Low levels of a potential that changes its power, bounded by tangent power laws

In the continuum in three dimensions, H = −∇² + V(r) (ħ = 1, mass ½), with V(r) = 0.5r²/(1 + r). A level (n,ℓ) has n radial nodes and angular momentum ℓ. Bound (0,0), (0,1), (0,2), (1,1), (0,3), (1,2), (0,4), (1,3) and (3,0), with errors relative to each level's kinetic energy.

Bounds are rounded outwards (lower ones down, upper ones up). Errors and gaps come from the printed numbers.

Here V′ = 0.5r(2 + r)/(1 + r)² is positive, and V″ = 1/(1 + r)³. If V is a convex function of h(r), each tangent c + a h lies below V and bounds every level from below, by min–max. Concavity gives upper bounds. Any contact radius t is valid. The tables round the best t, and give the tangent's a and c, the level in the potential a h, and the bound that results. Errors are measured from the middle of the node count's intervals, in the last table.

For h = −1/r, rV″ + 2V′ = r(3 + 3r + r²)/(1 + r)³ is positive, so V is convex in h. Then a = 0.5t³(2 + t)/(1 + t)² and c = 0.5t²(3 + 2t)/(1 + t)². The Coulomb levels give E ≥ c − 0.25a²/N², with N = n + ℓ + 1. This is best where t³V′ = 0.5t⁴(2 + t)/(1 + t)² equals 2N².
level | N | t | a | c | level of a h | lower | error
(0,0) | 1 | 1.67 | 1.1988 | 1.2401 | −0.3593 | 0.880 | 60%
(0,1) | 2 | 2.6 | 3.1192 | 2.1386 | −0.6081 | 1.530 | 34%
(0,2) | 3 | 3.4 | 5.4814 | 2.9258 | −0.8346 | 2.091 | 23%
(1,1) | 3 | 3.4 | 5.4814 | 2.9258 | −0.8346 | 2.091 | 60%
(0,3) | 4 | 4.1 | 8.082 | 3.619 | −1.021 | 2.59 | 19%
(1,2) | 4 | 4.1 | 8.082 | 3.619 | −1.021 | 2.59 | 48%
(0,4) | 5 | 4.7 | 10.705 | 4.215 | −1.146 | 3.06 | 15%
(1,3) | 5 | 4.7 | 10.705 | 4.215 | −1.146 | 3.06 | 39%
(3,0) | 4 | 4.1 | 8.082 | 3.619 | −1.021 | 2.59 | 92%

For h = r², rV″ − V′ = −0.5r²(3 + r)/(1 + r)³ is negative, so V is concave in h. Then a = 0.25(2 + t)/(1 + t)² and c = 0.25t³/(1 + t)². The oscillator gives E ≤ c + M√a, with M = 4n + 2ℓ + 3. This is best where t³V′ = 0.5t⁴(2 + t)/(1 + t)² equals 0.5M².
level | M | t | a | c | level of a h | upper | error
(0,0) | 3 | 2.2 | 0.10254 | 0.2600 | 0.9607 | 1.221 | 14%
(0,1) | 5 | 3 | 0.078125 | 0.4219 | 1.3975 | 1.820 | 9.5%
(0,2) | 7 | 3.7 | 0.064509 | 0.5733 | 1.7779 | 2.352 | 7.1%
(1,1) | 9 | 4.4 | 0.054870 | 0.7303 | 2.1082 | 2.839 | 15%
(0,3) | 9 | 4.4 | 0.054870 | 0.7303 | 2.1082 | 2.839 | 5.6%
(1,2) | 11 | 5 | 0.04861 | 0.868 | 2.425 | 3.30 | 13%
(0,4) | 11 | 5 | 0.048611 | 0.8681 | 2.4253 | 3.294 | 4.7%
(1,3) | 13 | 5.6 | 0.04362 | 1.008 | 2.715 | 3.73 | 12%
(3,0) | 15 | 6.1 | 0.04017 | 1.126 | 3.006 | 4.14 | 19%

For h = r, V″ = 1/(1 + r)³ is positive, so V is convex in h. Then a = 0.5t(2 + t)/(1 + t)² and c = −0.5t²/(1 + t)². By scaling, E ≥ c + ε a^(2/3), where ε is a node-count bound for −∇² + r.
level | ε | t | a | c | level of a h | lower | error
(0,0) | 2.3381 | 2 | 0.44444 | −0.2222 | 1.3617 | 1.139 | 3.5%
(0,1) | 3.3612 | 2.9 | 0.467127 | −0.27646 | 2.02357 | 1.7471 | 1.3%
(0,2) | 4.2481 | 3.6 | 0.476371 | −0.30624 | 2.59114 | 2.2849 | 0.69%
(1,1) | 4.8844 | 4.2 | 0.48151 | −0.3262 | 3.0006 | 2.674 | 1.7%
(0,3) | 5.0509 | 4.3 | 0.482200 | −0.32912 | 3.10590 | 2.7767 | 0.42%
(1,2) | 5.6297 | 4.8 | 0.48514 | −0.3424 | 3.4759 | 3.133 | 1.1%
(0,4) | 5.7944 | 4.9 | 0.4856363 | −0.34487 | 3.58000 | 3.2351 | 0.28%
(1,3) | 6.3321 | 5.4 | 0.487793 | −0.35596 | 3.92378 | 3.5678 | 0.71%
(3,0) | 6.7867 | 5.7 | 0.48886 | −0.3619 | 4.2116 | 3.849 | 1.7%

A validated node count gives the true levels. They are shown with the gap between the best bounds above, the uncertified kinetic energy and mean radius, and the local power 1 + rV″/V′ there:
level | E between | envelope gap | ⟨T⟩ | ⟨r⟩ | power
(0,0) | 1.1551 and 1.1552 | 18% | 0.455 | 2.04 | 1.16
(0,1) | 1.75607 and 1.75608 | 11% | 0.674 | 2.89 | 1.11
(0,2) | 2.29086 and 2.29087 | 7.8% | 0.863 | 3.63 | 1.08
(1,1) | 2.6905 and 2.6906 | 17% | 0.998 | 4.16 | 1.06
(0,3) | 2.78105 and 2.78106 | 6.0% | 1.03 | 4.30 | 1.06
(1,2) | 3.1453 and 3.1454 | 14% | 1.16 | 4.78 | 1.05
(0,4) | 3.23838 and 3.23839 | 4.9% | 1.19 | 4.92 | 1.05
(1,3) | 3.57705 and 3.57706 | 12% | 1.31 | 5.37 | 1.04
(3,0) | 3.8731 and 3.8732 | 21% | 1.40 | 5.75 | 1.04

Of the eight steps between these levels in order of energy, the envelopes prove (0,0) < (0,1), (0,1) < (0,2), (0,2) < (1,1), (0,3) < (1,2), (0,4) < (1,3) and (1,3) < (3,0). Convexity in −1/r itself (Baumgartner–Grosse–Martin) puts (1,1) above (0,2), (1,2) above (0,3) and (1,3) above (0,4), in fact by 0.40, 0.36 and 0.34. Concavity in r² puts (1,1) below (0,3) and (1,2) below (0,4), in fact by 0.091 and 0.093.